Weighted clusters for the spin-1/2 XXZ model on a bond-depleted triangular lattice, J = (1, 0.4, 0.6, 0.2), Δ = −0.25

Spins 1/2 sit on an infinite triangular lattice with 2/9 of its bonds removed. Its 2D cell has three sites (A1, A2, B), and A1(1,0) is A1 shifted by (1,0) cells. Each cell's seven bonds form four symmetry classes:
class 1, J₁ = 1: A1–A1(1,0), A2–A2(1,0) (making chains)
class 2, J₂ = 0.4: A1–A2(0,−1) (making dimers)
class 3, J₃ = 0.6: A1–B(−1,0), A2–B(1,0) (making three-site paths)
class 4, J₄ = 0.2: A1–B, A2–B (making three-site paths)
H = Σ J (SˣᵢSˣⱼ + SʸᵢSʸⱼ + Δ SᶻᵢSᶻⱼ) counts each bond once, with Δ = −0.25 and ħ = 1. Bound the ground-state energy per site, e.

Bounds are rounded outwards (lower ones down, upper ones up). Unless stated otherwise, gaps and percentages come from the printed numbers.

Let t₁, t₂, t₃, t₄ be the means of ⟨SˣSˣ + SʸSʸ⟩ over each class and z₁, z₂, z₃, z₄ those of ⟨SᶻSᶻ⟩ over each class. Then e = (2/3)t₁ + (2/15)t₂ + 0.4 t₃ + (2/15)t₄ − (1/6)z₁ − (1/30)z₂ − 0.1 z₃ − (1/30)z₄. One bond splits by its total Sᶻ, with levels −0.4375, 0.5625, −0.0625 in class 1; −0.175, 0.225, −0.025 in class 2; −0.2625, 0.3375, −0.0375 in class 3; −0.0875, 0.1125, −0.0125 in class 4. Term by term, e ≥ −(2/3) × 0.4375 − (1/3) × 0.175 − (2/3) × 0.2625 − (2/3) × 0.0875 > −0.5834.

Any state bounds e from above. These repeat a unit along the given cell vectors, perhaps with commuting or disjoint gates on top, so that interval arithmetic can evaluate them on the infinite lattice.
optimized unit | repeated by | e ≤
six unentangled spins | (2,0) (1,−1) | −0.2666
six spins with 14 commuting gates exp(−iθSᶻSᶻ), one a bond, in local axes | (2,0) (1,−1) | −0.2861
one 12-site cluster | (4,0) (1,−1) | −0.2841
two 12-site clusters joined by four 4-site gates | (4,0) (2,−2) | −0.2879

For Anderson's cluster bound, spread one cell's total couplings, 2 for t₁, 0.4 for t₂, 1.2 for t₃, 0.4 for t₄, −0.5 for z₁, −0.1 for z₂, −0.3 for z₃ and −0.1 for z₄, over the matching terms in a cluster, to make an operator W. Averaged over its symmetry copies, ⟨W⟩ = 3e in the ground state, so e ≥ λ/3 for its lowest eigenvalue λ. The weights can be tuned, and other terms added with weights that cancel over equivalent places, since neither changes that average. These are six of 50 clusters tried with tuned weights, each the best trade-off of bound and simplicity in its size range, except V, picked as a weaker contrast:
I, A1 with its five neighbours: A1, B(−1,0), A1(−1,0), B, A1(1,0), A2(0,−1)
II, A1 with its five neighbours and two further sites: A1, B(−1,0), A1(−1,0), B, A1(1,0), A2(0,−1), A2(1,−1), B(1,−1)
III, a class-1 bond with its seven neighbours and one further site: A1, A1(1,0), B, A2(0,−1), A2(1,−1), B(−1,0), A1(−1,0), B(1,0), A1(2,0), B(1,−1)
IV, a class-1 bond with its seven neighbours and three further sites: A1, A1(1,0), B, A2(0,−1), A2(1,−1), B(−1,0), A1(−1,0), B(1,0), A1(2,0), A2(−1,−1), A2(−1,0), B(1,−1)
V, a square with eight of its ten neighbours: A1, A1(1,0), A2(1,−1), A2(0,−1), B, B(1,−1), A1(2,0), A2(−1,−1), B(1,0), B(0,−1), A1(−1,0), A2(2,−1)
VI, a triangle with its eight neighbours and three further sites: A1, B, A1(1,0), B(−1,0), A2(−1,0), A2, B(1,0), A2(0,−1), A2(1,−1), A1(−1,0), A1(2,0), A2(−1,−1), B(1,−1), A2(−2,0)

The table has certified lower bounds on e, with the number of free weights in brackets. The gap is from a row's best bound to the best trial state's energy, relative to that energy's magnitude, 0.2879.
cluster | sites | bonds by class | equal weights | tuned weights | added pair terms | added four-site terms | gap | seconds
I | 6 | 2+1+2+2 | −0.3212 | −0.3136 (6) | none free | none free | 8.9% | 0.1
II | 8 | 3+2+3+3 | −0.3206 | −0.3073 (14) | −0.3056 (24) | not run | 6.1% | 0.5
III | 10 | 4+2+4+4 | −0.3135 | −0.3024 (20) | −0.3007 (44) | not run | 4.4% | 5
IV | 12 | 5+3+5+5 | −0.3179 | −0.2999 (28) | −0.2988 (66) | not run | 3.8% | 28
V | 12 | 6+4+4+4 | −0.3202 | −0.3044 (10) | −0.3012 (24) | not run | 4.6% | 3
VI | 14 | 7+3+7+6 | −0.3083 | −0.2989 (38) | not run | not run | 3.8% | 37
On IV, tuned weights close 60% of the gap from −0.3179 and added pair terms 3.7%.

Number the sites of V from 1 to 12. Each row's terms share its weight evenly.
for | terms | equal weight | mean in a ground state of that W | tuned weight
t₁ | 1–2, 3–4 | 2/3 | −0.231 | 1.75
t₁ | 1–11, 3–12 | 2/3 | −0.408 | 0.05
t₁ | 2–7, 4–8 | 2/3 | −0.235 | 0.2
t₂ | 1–4, 2–3 | 0.2 | −0.180 | 0.38
t₂ | 7–12, 8–11 | 0.2 | −0.178 | 0.02
t₃ | 2–5, 4–6 | 0.6 | −0.377 | 1.28
t₃ | 7–9, 8–10 | 0.6 | −0.413 | −0.08
t₄ | 1–5, 3–6 | 0.2 | 0.197 | 0.69
t₄ | 2–9, 4–10 | 0.2 | 0.209 | −0.29
z₁ | 1–2, 3–4 | −1/6 | −0.043 | −1.08
z₁ | 1–11, 3–12 | −1/6 | −0.160 | 0.11
z₁ | 2–7, 4–8 | −1/6 | −0.044 | 0.47
z₂ | 1–4, 2–3 | −0.05 | −0.010 | −0.08
z₂ | 7–12, 8–11 | −0.05 | −0.012 | −0.02
z₃ | 2–5, 4–6 | −0.15 | −0.133 | −0.47
z₃ | 7–9, 8–10 | −0.15 | −0.166 | 0.17
z₄ | 1–5, 3–6 | −0.05 | 0.004 | 0.07
z₄ | 2–9, 4–10 | −0.05 | 0.003 | −0.17
Equal weights let t₁ be −0.408 on 1–11 but −0.231 on the equivalent 1–2. Tuning gives these two terms the weights 0.025 and 0.88, and both means become −0.288 in a mixture of the tuned W's lowest states. For total Sᶻ = 0, 1, 2, 3, 4, W's lowest levels are −0.9130, −0.9079, −0.8852, −0.8380, −0.7514, and no other sector goes below the least of them. With these rounded weights, interval Cholesky factorization proves W ≥ −0.9131, so e ≥ −0.3044.

That optimum still tells apart operators that the lattice makes equivalent. Added terms equalize the sets (a), (b) and (c) in turn, each the best of up to four tried, using three of the 14 further free weights.
set | added terms | mean just before its turn | weight
(a) | SˣSˣ + SʸSʸ on 1–7, 3–8 | 0.268 | 0.15
(a) | SˣSˣ + SʸSʸ on 2–11, 4–12 | 0.234 | −0.15
(b) | SˣSˣ + SʸSʸ on 1–3 | 0.281 | 0.11
(b) | SˣSˣ + SʸSʸ on 2–12, 4–11 | 0.222 | −0.11
(c) | SˣSˣ + SʸSʸ on 1–8, 3–7 | 0.244 | 0.08
(c) | SˣSˣ + SʸSʸ on 2–4 | 0.212 | −0.08
The 18 earlier weights are now 1.81, −0.12, 0.31, 0.43, −0.03, 1.21, −0.01, 0.61, −0.21, −1.18, 0.19, 0.49, −0.13, 0.03, −0.3, 0, 0.05, −0.15. With this rounding, W ≥ −0.9060, so e ≥ −0.3020, a gain of 0.0024. With unrounded weights, the three steps bring 35%, 49% and 16% of the gain. The table's −0.3012 comes from a separate certificate, with all 24 free weights tuned to seven decimals.

The best lower bound is the table's entry for IV with added pair terms, whose certificate isn't printed. So −0.2988 ≤ e ≤ −0.2879, which is 0.0213 to 0.0322 below the unentangled state's −0.2666. Diagonalizing 12 sites with periods (3,−1) (1,1) gives an uncertified −0.2986.
uncertified mean | optimum of cluster IV | best trial state | difference × coefficient in e
t₁ | −0.2919 | −0.2822 | 0.0065
t₂ | −0.2491 | −0.2298 | 0.0026
t₃ | −0.2951 | −0.2806 | 0.0058
t₄ | 0.2357 | 0.2275 | −0.0011
z₁ | −0.0552 | −0.0491 | −0.0010
z₂ | −0.0204 | −0.0101 | −0.0003
z₃ | −0.0583 | −0.0449 | −0.0013
z₄ | 0.0011 | 0.0076 | −0.0002
The last column adds up to 0.0110, which differs from cluster IV's gap of 0.0109 owing to rounding.

Retuning cluster IV, without added terms, at other values of Δ gives these bounds, beside some of its uncertified means:
Δ | e ≥ | z₁ | z₂ | z₃ | z₄
−0.85 | −0.2834 | 0.25 | 0.25 | 0.25 | 0.25
−0.65 | −0.2776 | −0.04 | −0.02 | −0.04 | 0.004
−0.45 | −0.2878 | −0.05 | −0.02 | −0.05 | 0.001
−0.05 | −0.3136 | −0.06 | −0.02 | −0.07 | 0.003
0.15 | −0.3292 | −0.07 | −0.02 | −0.08 | 0.01
0.55 | −0.3665 | −0.09 | −0.04 | −0.10 | 0.02
Used as a trial state at another Δ, the original ground state has energy e + ((2/3)z₁ + (2/15)z₂ + 0.4 z₃ + (2/15)z₄)(Δ + 0.25), which can't be below that row's bound. Since e ≤ −0.2879, Δ = 0.55 gives (2/3)z₁ + (2/15)z₂ + 0.4 z₃ + (2/15)z₄ ≥ (−0.3665 + 0.2879)/0.8 ≥ −0.099 and Δ = −0.65 gives (2/3)z₁ + (2/15)z₂ + 0.4 z₃ + (2/15)z₄ ≤ (−0.2776 + 0.2879)/(−0.4) ≤ −0.025.